Ground state of 5 logarithmic charges on the interval (−2, 3) beside 3 fixed charges

5 classical unit charges move on the interval (−2, 3), with the pair energy −ln|x − x′|. Each also has the energy U(x) = −(1/2) ln|x + 2| − (3/2) ln|x| − 5 ln|x − 3|, from a charge 1/2 fixed at −2, a charge 3/2 fixed at 0 and a charge 5 fixed at 3. Find the lowest energy E₀, and how many charges lie on each side of 0.

Bounds, including the cost of any other n, are rounded outwards (lower ones down, upper ones up). Gaps come from the printed bounds.

With the order fixed, and the number n of charges left of 0, every term is convex, so the energy lies above its tangent plane and a stationary point is that sector's minimum. Following Stieltjes, let y = Π(x − x_i). The force on x_i from the other mobile charges is y″/(2y′), and must equal U′ = −(1/2)/(x + 2) − (3/2)/x − 5/(x − 3). So (x³ − x² − 6x)y″ + (14x² + 14x − 18)y′ vanishes at all 5 zeros of y, and is a multiple of y. The leading power fixes the factor as 90x + λ, with λ still free.

Moving 90xy to the left leaves a tridiagonal eigenvalue problem for λ:
1 ↦ −90x
x ↦ −76x² + 14x − 18
x² ↦ −60x³ + 26x² − 48x
x³ ↦ −42x⁴ + 36x³ − 90x²
x⁴ ↦ −22x⁵ + 44x⁴ − 144x³
x⁵ ↦ 50x⁵ − 210x⁴
The leading minors of λ minus this matrix, by the three-term recursion, are
λ
λ² − 14λ − 1620
λ³ − 40λ² − 4904λ + 42120
λ⁴ − 76λ³ − 8864λ² + 294264λ + 7231680
λ⁵ − 120λ⁴ − 11568λ³ + 926200λ² + 23943456λ − 572935680
λ⁶ − 170λ⁵ − 10188λ⁴ + 1855720λ³ + 18585136λ² − 3129608160λ − 4763577600

The last has 6 real roots. Each gives a y with a different n, as isolating its zeros in interval arithmetic shows, so every sector is covered. Σx and E use the unrounded zeros.
λ | Σx | zeros | n | E, at least
−92.268 | −6.467 | −1.95, −1.743, −1.392, −0.937, −0.444 | 5 | −30.7707
−45.442 | −4.338 | −1.941, −1.693, −1.268, −0.705, 1.268 | 4 | −33.642035
−1.511 | −2.341 | −1.927, −1.621, −1.076, 0.753, 1.53 | 3 | −33.5564
45.981 | −0.183 | −1.904, −1.484, 0.453, 1.041, 1.712 | 2 | −30.5551
100.525 | 2.297 | −1.848, 0.292, 0.726, 1.264, 1.862 | 1 | −24.2394
162.714 | 5.123 | 0.204, 0.527, 0.953, 1.45, 1.989 | 0 | −13.9231
Each sector attains its E, so −33.642035 ≤ E₀ ≤ −33.642034, with n = 4. Any other n costs at least 0.085 more. For n = 4, y ≈ x⁵ + 4.338x⁴ + 4.239x³ − 4.658x² − 9.399x − 3.723.

Cluster bounds, for comparison. Averaging over all subsets of m charges, E is 20/(m(m − 1)) times the mean energy of a subset in the weaker field tU, with t = (m − 1)/4. The same equation gives a subset's minimum. The last column is the gap per pair, relative to the unit coupling.
m | t | best positions | minimum | factor | lower bound | gap
2 | 1/4 | −1.842, 1.182 | −4.03123 | 10 | −40.313 | 67%
3 | 1/2 | −1.903, −1.167, 1.237 | −11.09762 | 10/3 | −36.993 | 34%
4 | 3/4 | −1.928, −1.54, −0.863, 1.258 | −20.99944 | 5/3 | −35.000 | 14%